Local energies for the quantum dimer model on a graph of twelve sites and 24 bonds

The bonds ⟨ij⟩ are 1–2, 2–3, 2–4, 2–5, 2–6, 3–4, 3–7, 3–8, 4–6, 4–7, 4–9, 5–8, 5–9, 5–10, 5–11, 6–7, 6–10, 6–11, 7–8, 8–9, 8–10, 9–11, 9–12, 10–11. The states are the coverings of all sites by disjoint bonds. Each way of re-pairing two dimers has amplitude −t, and adds v to the energy of the covering that allows it. Enclose the lowest eigenvalue E₀ for
  (a) t = 3; v = −4
  (b) t = 1; v = −1
  (c) t = 1; v = −3

Bounds are rounded outwards (lower ones down, upper ones up). Percentages come from the rounded numbers as printed.

(a) No off-diagonal element is positive, so by Perron–Frobenius some ground state is nonnegative and has every symmetry. Up to the site permutation (1 12)(2 9)(3 11)(4 5)(6 8)(7 10), the amplitudes (with their weights) are ψ₁ on [1–2 3–4 5–8 6–7 9–12 10–11] (2), ψ₂ on [1–2 3–4 5–10 6–11 7–8 9–12] (2), ψ₃ on [1–2 3–4 5–11 6–7 8–10 9–12] (1), ψ₄ on [1–2 3–4 5–11 6–10 7–8 9–12] (1), ψ₅ on [1–2 3–7 4–6 5–8 9–12 10–11] (1), ψ₆ on [1–2 3–8 4–7 5–10 6–11 9–12] (1). The weight w counts the configurations that share an amplitude. H is symmetric for the squared norm Σ wψ², and ⟨H⟩ = Σ wψ(Hψ)/Σ wψ². On the amplitudes, H acts as
  (Hψ)₁ = −8ψ₁ − 3ψ₃ − 3ψ₅
  (Hψ)₂ = −8ψ₂ − 3ψ₄ − 3ψ₆
  (Hψ)₃ = −6ψ₁ − 12ψ₃ − 3ψ₄
  (Hψ)₄ = −6ψ₂ − 3ψ₃ − 12ψ₄
  (Hψ)₅ = −6ψ₁ − 8ψ₅
  (Hψ)₆ = −6ψ₂ − 8ψ₆
The row sums are −14, −14, −21, −21, −14, −14, so E₀ ≥ −21 (Gershgorin).

For any positive ψ, the lowest level is a weighted average of the entry-by-entry ratios Hψ/ψ, as the overlap of ψ with that nonnegative ground state shows. So the least ratio is a lower bound (Barta), while ⟨H⟩ is an upper bound. ψ = (1, 1, 2, 2, 1, 1) gives Hψ = (−17, −17, −36, −36, −14, −14), with ratios −17, −17, −18, −18, −14, −14. The least gives E₀ ≥ −18, and ⟨H⟩ = (−34 − 34 − 72 − 72 − 14 − 14)/(2 + 2 + 4 + 4 + 1 + 1) = −120/7 ≤ −17.1428.

ψ = (7, 7, 17, 17, 5, 5) gives Hψ = (−122, −122, −297, −297, −82, −82), with ratios of about −17.43, −17.43, −17.47, −17.47, −16.4, −16.4. The least gives E₀ ≥ −297/17 ≥ −17.4706, and ⟨H⟩ = (−1708 − 1708 − 5049 − 5049 − 410 − 410)/(98 + 98 + 289 + 289 + 25 + 25) = −7167/412 ≤ −17.3956.

ψ = (31, 31, 77, 77, 20, 20) gives Hψ = (−539, −539, −1341, −1341, −346, −346), with ratios of about −17.39, −17.39, −17.42, −17.42, −17.3, −17.3. The least gives E₀ ≥ −1341/77 ≥ −17.4156, and ⟨H⟩ = (−33418 − 33418 − 103257 − 103257 − 6920 − 6920)/(1922 + 1922 + 5929 + 5929 + 400 + 400) ≤ −17.4033.

Hence −17.4156 ≤ E₀ ≤ −17.4033, a gap of 0.23% of the trial energy's depth below the best unsymmetrized configuration (at −12). Numerically (uncertified) E₀ ≈ −17.4034, so the lower bound has over 99% of the slack.

(b) Now
  (Hψ)₁ = −2ψ₁ − ψ₃ − ψ₅
  (Hψ)₂ = −2ψ₂ − ψ₄ − ψ₆
  (Hψ)₃ = −2ψ₁ − 3ψ₃ − ψ₄
  (Hψ)₄ = −2ψ₂ − ψ₃ − 3ψ₄
  (Hψ)₅ = −2ψ₁ − 2ψ₅
  (Hψ)₆ = −2ψ₂ − 2ψ₆
The row sums are −4, −4, −6, −6, −4, −4, so E₀ ≥ −6.

ψ = (1, 1, 2, 2, 1, 1) gives Hψ = (−5, −5, −10, −10, −4, −4), with ratios −5, −5, −5, −5, −4, −4. The least gives E₀ ≥ −5, and ⟨H⟩ = (−10 − 10 − 20 − 20 − 4 − 4)/(2 + 2 + 4 + 4 + 1 + 1) = −34/7 ≤ −4.8571.

ψ = (7, 7, 15, 15, 5, 5) gives Hψ = (−34, −34, −74, −74, −24, −24), with ratios of about −4.86, −4.86, −4.93, −4.93, −4.8, −4.8. The least gives E₀ ≥ −74/15 ≥ −4.9334, and ⟨H⟩ = (−476 − 476 − 1110 − 1110 − 120 − 120)/(98 + 98 + 225 + 225 + 25 + 25) = −853/174 ≤ −4.9022.

ψ = (29, 29, 64, 64, 20, 20) gives Hψ = (−142, −142, −314, −314, −98, −98), with ratios of about −4.90, −4.90, −4.91, −4.91, −4.9, −4.9. The least gives E₀ ≥ −157/32 ≥ −4.9063, and ⟨H⟩ = (−8236 − 8236 − 20096 − 20096 − 1960 − 1960)/(1682 + 1682 + 4096 + 4096 + 400 + 400) ≤ −4.9032.

Hence −4.9063 ≤ E₀ ≤ −4.9032, a gap of 0.16% of the trial energy's depth below the best unsymmetrized configuration (at −3). Numerically E₀ ≈ −4.90321, so the lower bound has over 99% of the slack.

(c) Now
  (Hψ)₁ = −6ψ₁ − ψ₃ − ψ₅
  (Hψ)₂ = −6ψ₂ − ψ₄ − ψ₆
  (Hψ)₃ = −2ψ₁ − 9ψ₃ − ψ₄
  (Hψ)₄ = −2ψ₂ − ψ₃ − 9ψ₄
  (Hψ)₅ = −2ψ₁ − 6ψ₅
  (Hψ)₆ = −2ψ₂ − 6ψ₆
The row sums are −8, −8, −12, −12, −8, −8, so E₀ ≥ −12.

ψ = (1, 1, 3, 3, 1, 1) gives Hψ = (−10, −10, −32, −32, −8, −8), with ratios of about −10, −10, −10.67, −10.67, −8, −8. The least gives E₀ ≥ −32/3 ≥ −10.6667, and ⟨H⟩ = (−20 − 20 − 96 − 96 − 8 − 8)/(2 + 2 + 9 + 9 + 1 + 1) = −31/3 ≤ −10.3333.

ψ = (2, 2, 8, 8, 1, 1) gives Hψ = (−21, −21, −84, −84, −10, −10), with ratios −10.5, −10.5, −10.5, −10.5, −10, −10. The least gives E₀ ≥ −21/2 = −10.5, and ⟨H⟩ = (−84 − 84 − 672 − 672 − 10 − 10)/(8 + 8 + 64 + 64 + 1 + 1) = −766/73 ≤ −10.4931.

Hence −10.5 ≤ E₀ ≤ −10.4931, a gap of 0.46% of the trial energy's depth below the best unsymmetrized configuration (at −9). Numerically E₀ ≈ −10.49396, so the lower bound has 88% of the slack.